Anisotropic Rabi model: lowest level of a sector

A doublet (σz = ±1, σ₊ = σ₋† = |↑⟩⟨↓|) couples to an untruncated oscillator a. In units of a's quantum,
H = a†a + σz + 0.8(aσ₊ + a†σ₋) + (a†σ₊ + aσ₋).
Enclose the lowest energy E among the states that H connects to |0,↓⟩ (no quanta).

Bounds are rounded outwards (lower ones down, upper ones up). Gaps, misses and percentage errors come from the printed numbers.

aσ₊ annihilates |0,↓⟩, and a†σ₊ and a†σ₋ alternately generate |0,↓⟩, |1,↑⟩, |2,↓⟩, |3,↑⟩, |4,↓⟩, …. In this chain d(n) = ⟨n|H|n⟩ and β(n) = ⟨n−1|H|n⟩², counting sites from 0.
|2j,↓⟩: d(2j) = 2j − 1, β(2j) = 0.64(2j).
|2j+1,↑⟩: d(2j+1) = (2j+1) + 1 = 2j + 2, β(2j+1) = 2j+1.
Thus d = −1, 2, 1, 4, 3, 6, 5, 8, … and β = 0, 1, 1.28, 3, 2.56, 5, 3.84, 7, ….

For any weight q > 0, a link can lower the energy by at most qψ(n)² + (β/q)ψ(n−1)², by a completed square. So H ≥ diag R, with R(n) = d(n) − q(n) − β(n+1)/q(n+1) and q(0) = 0. The weights q(2j) = 2j and q(2j+1) = 2j+1 give
R(2j) = 2j − 1 − 2j − 1 = −2,
R(2j+1) = 2j + 2 − (2j+1) − 0.64 = 0.36.
So R = −2, 0.36, −2, 0.36, −2, … and E ≥ R(0) = −2.

Now keep sites 0 to 5 exact. For the tail, q(2j) = 0.625(2j) and q(2j+1) = 0.625(2j+1) give
R(2j) = 2j − 1 − 0.625(2j) − 1.6 = 0.75j − 2.6,
R(2j+1) = 2j + 2 − 0.625(2j+1) − 1.024 = 0.75j + 0.351.
Beyond site 5, R(n) ≥ R(6) = −0.35 ≥ x = −1.38, so there the pivots of H − x, eliminated inwards by p(n) = d(n) − x − β(n+1)/p(n+1), are at least q(n). From q(6) = 3.75, rounding down:
p(5): 7.38 − 3.84/3.75 → 6.356
p(4): 4.38 − 5/6.356 → 3.593
p(3): 5.38 − 2.56/3.593 → 4.667
p(2): 2.38 − 3/4.667 → 1.737
p(1): 3.38 − 1.28/1.737 → 2.643
p(0): 0.38 − 1/2.643 → 0.001
All are positive, so E ≥ −1.38. The state ψ = (50, −19, 12, −5, 2, −1) has Σψ² = 3035 and Σdψ² = −2500 + 722 + 144 + 100 + 12 + 6 = −1516, and the links subtract 2(950√1 + 228√1.28 + 60√3 + 10√2.56 + 2√5) ≥ 2664.6, so ⟨H⟩ ≤ (−1516 − 2664.6)/3035 ≤ −1.377.

The coupling lowers the level by S = d(0) − E ≈ 0.379. Each row is a separate certificate, whose pivots keep more digits than the worked ones.
last site kept | lower (pivots) | upper (chain cut there) | gap/S | time
1 | −1.85 (tail) | −1.30 | 1.5 | 3 ms
2 | −1.49 | −1.35 | 0.37 | 4 ms
4 | −1.3802 | −1.3777 | 0.0066 | 4 ms
5 | −1.37863 | −1.37847 | 4.2e-4 | 3 ms
7 | −1.3785702 | −1.3785684 | 4.7e-6 | 4 ms
9 | −1.378569535 | −1.378569522 | 3.4e-8 | 3 ms
(tail): set by the least R further out.

The bound −2 misses by 164% of S, of which 47% is ⟨R⟩ − R(0) and 53% the dropped squares. Uncertified, ⟨a†a⟩ ≈ 0.245 and ⟨σz⟩ ≈ −0.750.

Second-order perturbation theory about site 0 gives −1 − 1/3 ≈ −1.3333, which is too high by 12% of S. Fourth order adds (1/3²)(1/3 − 1.28/2) ≈ −0.0341, and the sum, −1.3674, is too high by 2.9% of S. Without the odd links (rotating-wave approximation) the lowest level is the unpaired |0,↓⟩, at −1, which is too high by 100% of S.

With the couplings scaled by λ, new round weights, and the miss and S taken from each row's upper bound:
λ | bound from the least R | E | its miss/S
0.25 | −1.0625 | [−1.0210, −1.0209] | 199%
0.5 | −1.2500 | [−1.0857, −1.0856] | 192%
1.5 | −3.25 | [−2.06, −2.05] | 114%
2 | −5.00 | [−3.35, −3.34] | 71%
3 | −10.00 | [−7.34, −7.33] | 42%